Bounds on ground-state correlations in the spinless t–V model on a chain with triangles, four-rings and four sites per cell at n = 1/2

Spinless fermions move on an infinite one-dimensional lattice with sites A, B, C and D in each cell. Each cell's bonds, with the far end's cell offset in brackets, are of five types:
  α: A–B, A–D
  β: B–C, C–D
  γ: B–D
  δ: C–C(1)
  ζ: D–B(1)
Coordination numbers are 2 for A, and 4 for B, C and D.

  H = Σ_bonds [−t T_ij + V q_i q_j],

with T_ij = c†_i c_j + h.c. and q_i = n_i − ½. Here t = 1 and V = −1. There are n = 1/2 fermions per site, or 2 per cell, and e is the ground-state energy per site. What can be proved about ⟨q(C0) q(C1)⟩ and ⟨T(B0,D0)⟩ and about other local means, in any ground state averaged over the translations and point symmetries of H? Sites are named by position, so B1 is site B of cell 1.

Bounds and proved ranges are rounded outwards (lower ends down, upper ends up). Percentages and ratios come from the printed numbers.

The state's expectation values (moments) have the given density, and obey four more kinds of constraint. Minimizing and maximizing a mean over all symmetric moments that do so is a semidefinite program, whose dual certifies the range.

Positivity: ⟨O†O⟩ ≥ 0 for every O on one bond, and for all linear combinations of the following. Operators are taken from windows: those of radius 0 to 3, counted in bonds, around the sites D0 B1 hold 2, 8, 12 and 18 sites. The largest supplies c_i. That of radius 1 supplies n_i; c†_i c_j; c_i c_j; q_i c_j; q_i c_l. Here a pair i, j is a bond; l is two bonds from i. Adjoints are included. Positivity is also imposed for all O on the sites A0 B0 C0 D0 B1 C1. These involve 803 moments and give e ≥ −0.7147.

Energy: a ground state lies below every trial state. Uncorrelated sites, filled at random, have energy 0. A Hartree–Fock state with about equal densities on equivalent sites gives e ≤ −0.6717. Matrix-product states of bond dimension 16, 40 and 100 give e ≤ −0.6864, −0.6878 and −0.6879. So the moments' energy is held below −0.6879.

Stationarity: ⟨[H, O]⟩ = 0 for every number-conserving O. A search among O of low degree gave 18 independent equations with no new moments, raising the bound to −0.7143. Examples follow.
O = c†_i c_j − h.c., with i = C1, j = B1, gives after merging equivalent terms
  −2⟨q(B1)⟩ + 2⟨q(C1)⟩ + ⟨T(A1,C1)⟩ + ⟨T(B1,C1)⟩ − ⟨T(B1,D1)⟩ − ⟨T(B1,C2)⟩ + ⟨q(A1) T(B1,C1)⟩ − ⟨q(C2) T(B1,C1)⟩ − ⟨q(C0) T(B1,C1)⟩ + ⟨q(D0) T(B1,C1)⟩ = 0.
From the best trial state's unrounded means these terms are about 0.04, 0.10, −0.22, 0.34, −0.34, 0.10, 0.04, −0.04, −0.01 and −0.01, which cancel to two decimals. Without stationarity, the moments found at the lowest and highest ⟨q(C0) q(C1)⟩ make it −0.10 and 0.03.
O = q_k c†_i c_j − h.c., with i = B1, j = C1, k = A1, gives after merging equivalent terms
  2⟨q(A1) q(B1)⟩ − 2⟨q(A1) q(C1)⟩ − 0.25⟨T(B1,C1)⟩ − ⟨q(A1) T(B1,C1)⟩ − ⟨q(B1) T(A1,C1)⟩ + ⟨q(A1) T(B1,D1)⟩ + ⟨q(A1) T(B1,C2)⟩ + ⟨q(A1) T(C0,B1)⟩ − ⟨q(A1) T(D0,C1)⟩ + ⟨T(A1,B1) T(C1,D1)⟩ + ⟨q(A1) q(C2) T(B1,C1)⟩ + ⟨q(C0) q(A1) T(B1,C1)⟩ − ⟨q(D0) q(A1) T(B1,C1)⟩ = 0.
From the best trial state's unrounded means these terms are about −0.08, 0.04, −0.08, −0.04, 0.10, −0.16, 0.06, 0.06, 0.01, 0.12, −0.02, −0.01 and 0.002, which cancel to two decimals. Without stationarity, the moments found at the lowest and highest ⟨q(C0) q(C1)⟩ make it −0.07 and −0.02.
O = c†_i c_j − h.c., with i = B1, j = A1, gives after merging equivalent terms
  −2⟨q(A1)⟩ + 2⟨q(B1)⟩ − ⟨T(A1,B1)⟩ − ⟨T(A1,C1)⟩ + ⟨T(B1,D1)⟩ − ⟨T(D0,A1)⟩ − ⟨q(C1) T(A1,B1)⟩ − ⟨q(D0) T(A1,B1)⟩ = 0.
From the best trial state's unrounded means these terms are about 0.02, −0.04, −0.50, 0.22, 0.34, 0.01, −0.05 and 0.004, which cancel to two decimals.

Stability: the state is a ground state of H − μN for some chemical potential μ, so ⟨O†[H − μN, O]⟩ ≥ 0. This is imposed for linear combinations of one-site operators from the window of radius 1. Since μ is unknown, they have to conserve N. For Hermitian O it is the sum rule ⟨[O, [H, O]]⟩ ≥ 0:
  O = q(C0) gives 2⟨T(B0,C0)⟩ + 2⟨T(C0,C1)⟩ ≥ 0.

The table has the proved ranges as constraints are added, and then as some are weakened again.
constraints | ⟨q(C0) q(C1)⟩ | ⟨T(B0,D0)⟩ | seconds
single bonds and energy | −0.250 to 0.250 | −1.000 to 1.000 | <0.1
positivity and energy | −0.115 to 0.116 | 0.078 to 0.609 | 4
+ stationarity | −0.107 to 0.104 | 0.142 to 0.548 | 4
+ stability | −0.107 to 0.104 | 0.142 to 0.548 | 3
all four, with the mean-field ceiling −0.6717 | −0.130 to 0.136 | 0.087 to 0.593 | 3
no energy ceiling | −0.250 to 0.250 | −0.427 to 0.907 | 2
no energy ceiling and no stability | −0.250 to 0.250 | −0.911 to 0.907 | 2
For ⟨q(C0) q(C1)⟩, stationarity narrows the range by 8.7%. With no ceiling it is 2.4 times as wide. For ⟨T(B0,D0)⟩, stationarity narrows the range by 24%. With no ceiling it is 3.3 times as wide, and there stability cuts 27% of the range.

With all constraints, the proved ranges are these, beside uncertified values.
mean | bonds apart | proved range | best trial state | mean field
⟨q(C0)⟩ | 0 | −0.098 to 0.188 | 0.050 | 0.055
⟨q(A0)⟩ | 0 | −0.144 to 0.143 | −0.009 | 0.002
⟨q(B0)⟩ | 0 | −0.100 to 0.061 | −0.020 | −0.029
⟨T(B0,D0)⟩ | 1 | 0.142 to 0.548 | 0.342 | 0.356
⟨T(A0,B0)⟩ | 1 | 0.329 to 0.572 | 0.498 | 0.516
⟨T(B0,C0)⟩ | 1 | 0.238 to 0.410 | 0.337 | 0.344
⟨T(C0,C1)⟩ | 1 | 0.235 to 0.580 | 0.462 | 0.472
⟨T(D0,B1)⟩ | 1 | 0.204 to 0.579 | 0.464 | 0.473
⟨T(A0,B1)⟩ | 2 | −0.245 to 0.267 | −0.005 | −0.012
⟨T(B0,B1)⟩ | 2 | −0.300 to 0.114 | −0.174 | −0.195
⟨q(C0) q(C1)⟩ | 1 | −0.107 to 0.104 | −0.034 | −0.053
⟨q(B0) q(C0)⟩ | 1 | −0.045 to 0.064 | −0.009 | −0.031
⟨q(B0) q(D0)⟩ | 1 | −0.055 to 0.053 | −0.018 | −0.031
⟨q(A0) q(B0)⟩ | 1 | −0.084 to 0.058 | −0.040 | −0.067
⟨q(D0) q(B1)⟩ | 1 | −0.090 to 0.084 | −0.036 | −0.055
⟨q(A0) q(C0)⟩ | 2 | −0.079 to 0.078 | −0.022 | −0.018

The ranges exclude none of the mean-field values. The energy itself is known to 3.8% of the 0.6879 gained over the uncorrelated sites: −0.7143 ≤ e ≤ −0.6879.